Certifying the spin gap of a five-site cluster with seven bonds in the Hubbard model

The five sites have one orbital each, and the seven bonds are 1–2–3–4–5, 1–4, 2–4 and 2–5. The Hamiltonian is H = −t Σ hᵢⱼ + U Σ nᵢ↑nᵢ↓, where hᵢⱼ = Σσ (c†ᵢσ cⱼσ + h.c.) hops along a bond. Here t = 1 and U = 6, so energies are in units of t.

For five electrons in this finite lattice model, E(S) is the lowest energy with total spin S. Which spin lies lowest, and by how much?

Bounds are rounded outwards (lower ones down, upper ones up, after a tiny safety margin that can shift even round values). Gaps and percentages come from the rounded numbers.

The one-electron levels are −3, 0 (twice), 1 and 2, so five free electrons leave an open shell, with three in the two orbitals at 0. That level is spanned by |1⟩ − |3⟩ and |1⟩ − |5⟩. The odd ring on sites 2, 4 and 5 puts the graph outside Lieb's theorem.

S | multiplets | free electrons | E(S) ≤ (numerical eigenvector)
1/2 | 75 | −6.00 | −2.168
3/2 | 24 | −5.00 | −1.728
5/2 | 1 | 0.00 | 0.001

The trial states suggest Δ = E(3/2) − E(1/2) ≈ 0.440, but a positive lower bound on Δ needs a lower bound on E(3/2) above −2.168. We minimize ⟨H⟩ over moments for which ⟨A†B⟩ is a positive semidefinite matrix, and verify the dual solution in interval arithmetic. The sector enters as ⟨A†Z⟩ = 0 for Z = Σnᵢ − 5 and the total Sᶻ − S and S⁺, which annihilate a multiplet's top state. Operators that lead to an impossible sector are set to annihilate the state. Moments are averaged over the 12 permutations of the sites that preserve H. Rung 0 draws A and B from 1, cᵢσ, nᵢ, nᵢ↑nᵢ↓, cᵢ↑cᵢ↓ and the spins Sᵢ, and each later rung adds a family, all together with adjoints, spin-rotated images and i ↔ j.

rung | added | moments | seconds | E(1/2) ≥ | E(3/2) ≥ | Δ ≥ | Δ ≤
0 | – | 39 and 39 | 0.06 | −5.292 | −4.899 | −2.731 | 3.564
1 | nᵢ↓cᵢ↑ on the 5 sites | 53 and 53 | 0.07 | −2.944 | −2.054 | 0.114 | 1.216
2 | Sᶻᵢcⱼ↑ + S⁻ᵢcⱼ↓ on the 7 bonds | 96 and 96 | 0.1 | −2.200 | −1.768 | 0.400 | 0.472
3 | Sᶻᵢcₖ↑ + S⁻ᵢcₖ↓ on the 3 pairs i, k two bonds apart | 118 and 118 | 0.2 | −2.185 | −1.757 | 0.411 | 0.457
4 | c†c and cc on all 10 pairs (the D, Q and G conditions) | 148 and 148 | 0.6 | −2.172 | −1.729 | 0.439 | 0.444

Rung 1 is the first to prove Δ > 0, and the last bracket is 1.1% as wide as the expected gap. For the other spins, a certified diagonalization gives E(5/2) ≥ −0.001. So the ground state is a doublet, and these bounds put every other spin at least 0.439 higher. Here the sectors are small enough for verified Cholesky factorizations of H − E. With the numerical eigenvectors they give −2.1687 ≤ E(1/2) ≤ −2.1686 and −1.7281 ≤ E(3/2) ≤ −1.7280, so 0.4405 ≤ Δ ≤ 0.4407. The differences of each rung's two lower bounds, 0.890, 0.432, 0.428 and 0.443 from rung 1 on, are only estimates. At rung 4, a rotation-invariant mixture with only ⟨S²⟩ ≥ 15/4 has 72 moments and gives E(3/2) ≥ −1.879, a loss of 0.150. Keeping Sᶻ = 3/2 but dropping the condition on S⁺ gives −1.729, with no loss at these digits.

Some uncertified moments at rung 4, beside the symmetry-averaged trial states', are:

moment | S = 1/2, optimum | S = 1/2, trial | S = 3/2, optimum | S = 3/2, trial
⟨Sᶻ₁⟩ | 0.262 | 0.262 | 0.356 | 0.356
⟨Sᶻ₂⟩ | −0.143 | −0.143 | 0.215 | 0.215
⟨h₁₂⟩ | 0.599 | 0.599 | 0.551 | 0.551
⟨h₂₄⟩ | 0.059 | 0.055 | 0.056 | 0.056
electrons per orbital at −3.000 | 1.731 | 1.730 | 1.672 | 1.672
electrons per orbital at 0.000 | 1.001 | 1.000 | 1.000 | 1.000
electrons per orbital at 1.000 | 0.998 | 1.000 | 1.000 | 1.000
electrons per orbital at 2.000 | 0.270 | 0.270 | 0.328 | 0.328

For other values of U the first rungs give these lower bounds on Δ.

U | E(1/2) ≤ | E(3/2) ≤ | difference | rung 1 | rung 2 | rung 3 | rung 4
−8 | −19.521 | −12.300 | 7.221 | 7.142 | 7.208 | 7.212 | 7.220
−2 | −8.877 | −6.691 | 2.186 | 2.169 | 2.185 | 2.185 | 2.185
1 | −4.781 | −4.231 | 0.550 | 0.540 | 0.549 | 0.549 | 0.549
2 | −3.750 | −3.536 | 0.214 | 0.166 | 0.210 | 0.211 | 0.213
4 | −2.772 | −2.435 | 0.337 | 0.137 | 0.314 | 0.318 | 0.336
8 | −1.756 | −1.300 | 0.456 | 0.092 | 0.408 | 0.425 | 0.455
16 | −0.963 | −0.635 | 0.328 | 0.058 | 0.298 | 0.312 | 0.327